Does a stack of four dielectric layers reflect at every angle up to 90°?

An infinite stack of period 1 has thicknesses d = 0.5, 0.3, 0.1 and 0.1 and permittivities ε = 4, 5, 10 and 20. Let ν be the period over the vacuum wavelength, and λ = (2πν)². Light that has angle θ in vacuum obeys −(p u′)′ = λ w u, with p = 1 and w = ε − sin²θ for TE waves, or p = 1/ε and w = 1 − sin²θ/ε for TM waves. The first gap runs from ν₁ to ν₂. Is any frequency in it for both polarizations and all θ ≤ 90°?

Bounds are rounded outwards (lower ones down, upper ones up). Percentages come from the printed numbers.

As θ grows w falls, so by min–max every edge rises, and only ν₂ at 0° and ν₁ at 90° matter. At 0° the two polarizations have the same bands, so start there with TE. The edges are the two lowest antiperiodic eigenvalues λⱼ = 1/xⱼ, and by Hadamard's theorem the period's transfer matrix has (2 + tr T)/4 = Π(1 − λxⱼ). A layer with r = d/p, m = wd and φ² = λrm multiplies (u, pu′) by [[cos φ, r sin φ/φ], [−λm sin φ/φ, cos φ]]. The running product T is a power series with exact rational coefficients, shown here cut short and rounded:

through layer | r | m | T₁₁ | T₁₂ | T₂₁ | T₂₂
1 | 0.5 | 2 | 1 − 0.5λ + 0.041667λ² | 0.5 − 0.083333λ | −2λ + 0.33333λ² | 1 − 0.5λ + 0.041667λ²
2 | 0.3 | 1.5 | 1 − 1.325λ + 0.30760λ² | 0.8 − 0.36833λ | −3.5λ + 1.6458λ² | 1 − 1.475λ + 0.34385λ²
3 | 0.1 | 1 | 1 − 1.725λ + 0.54469λ² | 0.9 − 0.5575λ | −4.5λ + 3.1625λ² | 1 − 2.325λ + 0.79969λ²
4 | 0.1 | 2 | 1 − 2.275λ + 1.0501λ² | 1 − 0.88333λ | −6.5λ + 7.1292λ² | 1 − 4.225λ + 2.2089λ²

The full, unrounded product has
(2 + tr T)/4 ≈ 1 − 1.625 λ + 0.8147396 λ² − 0.1614264 λ³ + 0.01708846 λ⁴ − 0.001124904 λ⁵ + …

The xⱼ are the Green's operator's eigenvalues, all positive, and Newton's identities give its traces sₙ = Σ xⱼⁿ:
s₁ = Σr Σm/4 = 1×6.5/4 = 1.625
s₂ ≈ 1.625 s₁ − 0.8147396 × 2 ≈ 1.011146
s₃ ≈ 1.625 s₂ − 0.8147396 s₁ + 0.1614264 × 3 ≈ 0.8034396
s₄ ≈ 1.625 s₃ − 0.8147396 s₂ + 0.1614264 s₁ − 0.01708846 × 4 ≈ 0.6757327
s₅ ≈ 1.625 s₄ − 0.8147396 s₃ + 0.1614264 s₂ − 0.01708846 s₁ + 0.001124904 × 5 ≈ 0.5845530

Since x₁ ≤ s₁, ν₁ ≥ 0.124 (Lyapunov, Krein). The ratio sₙ/sₙ₋₁ bounds x₁ from below, being a weighted mean of the xⱼ. Likewise the roots of (s₃ − xs₂)(s₅ − xs₄) = (s₄ − xs₃)² are Ritz values, and bound x₁ and x₂ from below. From these s₂ to s₅, x² − 1.27574x + 0.345394 ≈ 0, so x₁ ≥ 0.88582 and x₂ ≥ 0.389. Each leaves less of s₅ for the other: x₁⁵ + x₂⁵ ≤ s₅, with x₂ ≤ x₁, gives x₁ ≤ 0.89543 and x₂ ≤ 0.524. The exact traces confirm all four. Without rounding, in terms of ν = 1/(2π√x), and ending at other traces, against a true gap of about 0.06825 (uncertified, from the roots of 2 + tr T):

last trace | ν₁ | ν₂ | share of the gap proved
1 | ≥ 0.124 | ≥ 0.176 | none
2 | [0.158, 0.202] | ≥ 0.188 | none
3 | [0.165, 0.179] | ≥ 0.194 | 22.0%
4 | [0.1671, 0.1724] | [0.202, 0.403] | 43.4%
5 | [0.16819, 0.16911] | [0.220, 0.255] | 74.6%
6 | [0.168457, 0.168538] | [0.2328, 0.2392] | 94.2%
7 | [0.1684832, 0.1684894] | [0.23610, 0.23710] | 99.1%
8 | [0.1684852, 0.1684858] | [0.23664, 0.23679] | 99.9%
9 | [0.1684854, 0.1684855] | [0.236721, 0.236745] | 99.98%

For TM at 90°:

through layer | r | m | T₁₁ | T₁₂ | T₂₁ | T₂₂
1 | 2 | 0.375 | 1 − 0.375λ + 0.0234375λ² | 2 − 0.25λ | −0.375λ + 0.046875λ² | 1 − 0.375λ + 0.0234375λ²
2 | 1.5 | 0.24 | 1 − 1.1175λ + 0.2004λ² | 3.5 − 1.2625λ | −0.615λ + 0.218775λ² | 1 − 1.035λ + 0.18514λ²
3 | 1 | 0.09 | 1 − 1.7775λ + 0.479025λ² | 4.5 − 2.47λ | −0.705λ + 0.348375λ² | 1 − 1.395λ + 0.3504λ²
4 | 2 | 0.095 | 1 − 3.2825λ + 1.3908λ² | 6.5 − 5.7508λ | −0.8λ + 0.58722λ² | 1 − 1.9175λ + 0.73262λ²

The full, unrounded product has
(2 + tr T)/4 ≈ 1 − 1.3 λ + 0.53085208 λ² − 0.085945903 λ³ + 0.0074415129 λ⁴ − 0.00040078554 λ⁵ + …

s₁ = Σr Σm/4 = 6.5×0.8/4 = 1.3
s₂ ≈ 1.3 s₁ − 0.53085208 × 2 ≈ 0.62829584
s₃ ≈ 1.3 s₂ − 0.53085208 s₁ + 0.085945903 × 3 ≈ 0.38451460
s₄ ≈ 1.3 s₃ − 0.53085208 s₂ + 0.085945903 s₁ − 0.0074415129 × 4 ≈ 0.24830045
s₅ ≈ 1.3 s₄ − 0.53085208 s₃ + 0.085945903 s₂ − 0.0074415129 s₁ + 0.00040078554 × 5 ≈ 0.16499962

From these s₂ to s₅, x² − 1.004754x + 0.2197086 ≈ 0, so x₁ ≥ 0.68313 and x₂ ≥ 0.321. Then x₁ ≤ 0.69452 and x₂ ≤ 0.439. The exact traces confirm all four. Without rounding, in terms of ν = 1/(2π√x), and ending at other traces, against a true gap of about 0.066735:

last trace | ν₁ | ν₂ | share of the gap proved
1 | ≥ 0.139 | ≥ 0.197 | none
2 | [0.178, 0.229] | ≥ 0.212 | none
3 | [0.186, 0.204] | ≥ 0.217 | 19.5%
4 | [0.1894, 0.1969] | [0.223, 0.463] | 39.1%
5 | [0.1909, 0.1926] | [0.240, 0.281] | 71.0%
6 | [0.19145, 0.19162] | [0.2540, 0.2612] | 93.5%
7 | [0.191510, 0.191524] | [0.2575, 0.2587] | 98.9%
8 | [0.1915150, 0.1915161] | [0.25815, 0.25831] | 99.8%
9 | [0.1915153, 0.1915155] | [0.258235, 0.258259] | 99.98%

So ν₁ at 90° lies in [0.1915153, 0.1915155] for TM, and nine traces likewise put it in [0.17859, 0.17860] for TE, against [0.236721, 0.236745] for ν₂ at 0°. Hence 0.1915155 < ν < 0.236721 is in the gap throughout, which is 66% of the gap proved at 0°.